Free energy of the four-state Potts antiferromagnet on the medial martini lattice

The infinite medial martini lattice has sites A to F in each cell (x,y). The bonds are A–B, A–C, A–E(1,−1), A–F(0,−1), B–C, B–D, B–E, C–D, C–F, D–E, D–F, E–F(−1,0) and their translates, where a bare letter means cell 0. Each site has one of the colours a, b, c, d, and δᵢⱼ is 1 for equal colours and 0 otherwise. The Boltzmann weight has a factor (2/5)^δᵢⱼ for each bond. Z sums these weights on a box of N sites with free boundaries. Bound p = lim (ln Z)/N, which is −βf per site.

Bounds are rounded outwards (lower ones down, upper ones up). Gaps and percentages come from the printed numbers.

The best product state found is uniform. By Gibbs–Bogoliubov, p is at least any state's entropy plus its mean log weight, here ln 4 + (1/2) ln(2/5), so p ≥ 0.9281.

Order the sites by y, then x, then letter, and write the weight as a product of one factor W per site, which depends on that site and on a few earlier ones, its shield. Summing over the last site turns its W into a number R(shield), and so on backwards, so each site multiplies Z by between min R and max R. Moving a positive factor from some sites in one W to their translates in another leaves p unchanged, and can make R more even. Each site is numbered 0, and its shield 1, 2, … is the first k of its list, but always includes those before the semicolon, with which it interacts.
A: E(1,−1), F(0,−1); F(−1,0), E(2,−1), F(1,−1), E(3,−1), F(2,−1)
B: A; F(−1,0), E(2,−1), F(1,−1), E(−1,0), F(−2,0), E(3,−1)
C: B, A; F(−1,0), E(2,−1), F(1,−1), E(3,−1), F(2,−1)
D: C, B; F(−1,0), E(2,−1), F(1,−1), E(3,−1), F(2,−1)
E: D, B, F(−1,0); E(−1,0), F(−2,0), C, E(−2,0)
F: D, C; E(2,−1), F(1,−1), E(3,−1), F(2,−1), E
Shield states are listed up to permuting the colours.

With nothing moved, only the sites that interact with site 0 matter.
A: W = (2/5)^(δ₀₁ + δ₀₂), so R(aa) = 4/25 + 3 = 79/25, R(ab) = 2×2/5 + 2 = 14/5.
B: W = (2/5)^δ₀₁, and R = 2/5 + 3 = 17/5 always.
C: W = (2/5)^(δ₀₁ + δ₀₂), so R(aa) = 4/25 + 3 = 79/25, R(ab) = 2×2/5 + 2 = 14/5.
D: W = (2/5)^(δ₀₁ + δ₀₂), so R(aa) = 4/25 + 3 = 79/25, R(ab) = 2×2/5 + 2 = 14/5.
E: W = (2/5)^(δ₀₁ + δ₀₂ + δ₀₃), so R(aaa) = 8/125 + 3 = 383/125, R(aab) = R(aba) = R(abb) = 4/25 + 2/5 + 2 = 64/25, R(abc) = 3×2/5 + 1 = 11/5.
F: W = (2/5)^(δ₀₁ + δ₀₂), so R(aa) = 4/25 + 3 = 79/25, R(ab) = 2×2/5 + 2 = 14/5.
Hence 14/5 × 17/5 × 14/5 × 14/5 × 11/5 × 14/5 ≤ e^(6p) ≤ 79/25 × 17/5 × 79/25 × 79/25 × 383/125 × 79/25, and 1.021 ≤ p ≤ 1.158.

At k = 1, move factors from 1,2 of A to 0,3 of E; 1,2 of C to 0,1 of B; 1,2 of D to 0,1 of C; 1,2 of E to 0,2 of D and 1,2 of F to 0,1 of D.
A: W = (2/5)^(δ₀₁ + δ₀₂) · (8/9)^δ₁₂, so R(aa) = 32/225 + 3×8/9 = 632/225, R(ab) = 2×2/5 + 2 = 14/5.
B: W = (2/5)^δ₀₁ · (19/17)^δ₀₁, and R = 38/85 + 3 = 293/85 always.
C: W = (2/5)^(δ₀₁ + δ₀₂) · (17/19)^δ₁₂ · (11/10)^δ₀₁, so R(aa) = 0.157 + 3×0.895 = 2.842, R(ab) = 0.440 + 0.400 + 2 = 2.840.
D: W = (2/5)^(δ₀₁ + δ₀₂) · (10/11)^δ₁₂ · (7/6)^δ₀₂ · (9/8)^δ₀₁, so R(aa) = 21/110 + 3×10/11 = 321/110, R(ab) = 9/20 + 7/15 + 2 = 35/12.
E: W = (2/5)^(δ₀₁ + δ₀₂ + δ₀₃) · (9/8)^δ₀₃ · (6/7)^δ₁₂, so R(aaa) = 54/875 + 3×6/7 = 2304/875, R(aab) = 24/175 + 27/70 + 2×6/7 = 783/350, R(aba) = R(abb) = 9/50 + 2/5 + 2 = 129/50, R(abc) = 2×2/5 + 9/20 + 1 = 9/4.
F: W = (2/5)^(δ₀₁ + δ₀₂) · (8/9)^δ₁₂, so R(aa) = 32/225 + 3×8/9 = 632/225, R(ab) = 2×2/5 + 2 = 14/5.
Hence, rounding outwards, 14/5 × 293/85 × 2.840 × 35/12 × 783/350 × 14/5 ≤ e^(6p) ≤ 632/225 × 293/85 × 2.842 × 321/110 × 2304/875 × 632/225, and 1.036 ≤ p ≤ 1.065.

Next, arbitrary moved factors are optimized for each side separately, the lower one by a local search. The upper bound is then the Markov entropy decomposition, which replaces the entropy per site by that of a site given its shield. Gaps are relative to Δ = p − 0.9281, the gain over uniformly random states, which is 0.120 at the midpoint of the best bounds.
k | shield states | p ≥ | p ≤ | gap/Δ | time
1 | 14 | 1.037 | 1.061 | 20% | 0.07 s
2 | 15 | 1.040 | 1.061 | 18% | 0.09 s
3 | 30 | 1.04800 | 1.04840 | 0.33% | 0.1 s
4 | 90 | 1.048106 | 1.048196 | 0.075% | 0.1 s
5 | 306 | 1.0481527 | 1.0481552 | 0.0021% | 0.2 s
6 | 1,122 | 1.0481529 | 1.0481548 | 0.0016% | 0.5 s
7 | 4,290 | 1.0481530 | 1.0481544 | 0.0012% | 7 s

The Bethe approximation, 1.0613, lies 11% of Δ above the best upper bound. At k = 5, the upper bound is 1.158 with nothing moved, no better with one-site factors, 1.04930 with pairs, 1.0481567 with triples and 1.0481552 with four-site factors, as with all factors.

The local distribution that attains the k = 7 upper bound has, uncertified, ⟨δᵢⱼ⟩ = 0.133, against 0.250 in the product state. With the weight (2/5)^(δᵢⱼ) changed to w^(δᵢⱼ), w = 200/501 gives p ≤ 1.0476226 and w = 501/1250 gives p ≤ 1.0486869. As p is convex in ln w, with slope 2⟨δᵢⱼ⟩, chords to p ≥ 1.0481530 prove 0.13273 ≤ ⟨δᵢⱼ⟩ ≤ 0.13361, averaged over bonds. For the entropy s = p − 2⟨δᵢⱼ⟩ ln(2/5) that means 1.2913 ≤ s ≤ 1.2931, out of ln 4 = 1.386.